A strict-correlation bound on the ground state of three electrons hopping on 8 sites in a row

A finite lattice model has three spin-polarized electrons, at most one per site. The sites are at A 0, B 1, C 2, D 3, E 4, F 5, G 6, H 7. The Coulomb pair energy 120/r is rounded to w = 120, 60, 40, 30, 24, 20, 17 at distances r = 1, 2, 3, 4, 5, 6, 7. With n_i counting the particles on site i, the Hamiltonian is Ĥ = T + W, where W is the total repulsion and T hops with amplitude −t = −30 along the bonds AB, BC, CD, DE, EF, FG, GH. E₀ is its lowest eigenvalue.

Bounds are rounded outwards (lower ones down, upper ones up). Gaps come from the printed numbers.

The pair energies are
    B   C   D   E   F   G   H
A 120  60  40  30  24  20  17
B     120  60  40  30  24  20
C         120  60  40  30  24
D             120  60  40  30
E                 120  60  40
F                     120  60
G                         120

Upper bounds. Without hopping, a best configuration (list of occupied sites) is ADH, with repulsion 40 + 17 + 30 = 87, so E₀ ≤ 87. A trial vector from diagonalizing 56 states gives E₀ ≤ −10.11, with ⟨n⟩ = A 0.57, B 0.38, C 0.15, D 0.40, E 0.40, F 0.15, G 0.38, H 0.57. Gaps are relative to the 97.11 that hopping gains.

Lower bounds. For any potential u, Ĥ = (T + Σ u_i n_i) + (W − Σ u_i n_i). The first part describes free fermions, and is at least the sum of its lowest filled levels, which are rounded down here. The second is classical, and is at least its minimum over the 56 configurations.
1. Take u = 0. The filled levels sum to −56.39 − 45.97 − 30.00 = −132.36. The classical minimum is 87, at ADH (tied with AEH). So E₀ ≥ −45.36 (gap 36%).
2. Take the mean field of the trial occupations, Σ_{j≠i} w_ij ⟨n_j⟩, rounded and shifted: u = (0, 48, 80, 50, 50, 80, 48, 0). The filled levels sum to −17.08 − 16.59 + 6.77 = −26.90. The classical minimum is 124 − 160 = −36, at ACF (tied with CFH). So E₀ ≥ −62.90 (gap 54%).
3. Maximize over u, which is Kohn–Sham theory with the strictly correlated functional, and round: u = (0, 18, 32, 22, 22, 32, 18, 0). The filled levels sum to −34.85 − 29.85 − 17.04 = −81.74. The classical minimum is 124 − 64 = 60, at ACF (tied with ACG, ADG, BEH, BFH and CFH). So E₀ ≥ −21.74 (gap 12%).

Before u is rounded, mixtures of the free ground states and of the classical minima share one density, A 0.50, B 0.41, C 0.21, D 0.38, E 0.38, F 0.21, G 0.41, H 0.50 (uncertified). The determinant of the filled levels is itself a trial state, with energy at most −5.7. The gap of 11.63 has two sources: the trial vector lies 2.71 above step 3's sum of levels and 8.92 above its classical minimum. Eight of the vector's likeliest configurations are
configuration | repulsion W | Σu | W − Σu above its minimum | probability
ADH | 40 + 17 + 30 = 87 | 22 | 5 | 0.120
AEH | 30 + 17 + 40 = 87 | 22 | 5 | 0.120
ADG | 40 + 20 + 40 = 100 | 40 | 0 | 0.105
BEH | 40 + 20 + 40 = 100 | 40 | 0 | 0.105
AEG | 30 + 20 + 60 = 110 | 40 | 10 | 0.074
BDH | 60 + 20 + 30 = 110 | 40 | 10 | 0.074
BDG | 60 + 24 + 40 = 124 | 58 | 6 | 0.061
BEG | 40 + 24 + 60 = 124 | 58 | 6 | 0.061

Changing the hopping, with u optimized anew and each gap relative to that hopping's gain:
t | E₀ ≥, with u = 0 | E₀ ≥, best u | E₀ ≤ | gap
2 | 78.1 | 84.052 | 84.285 | 8.6%
8 | 51.7 | 66.98 | 69.92 | 17%
20 | −1.3 | 20.30 | 28.81 | 15%
30 | −45.4 | −21.74 | −10.11 | 12%
80 | −266.0 | −236.43 | −220.67 | 5.1%
200 | −795.3 | −762.54 | −744.74 | 2.1%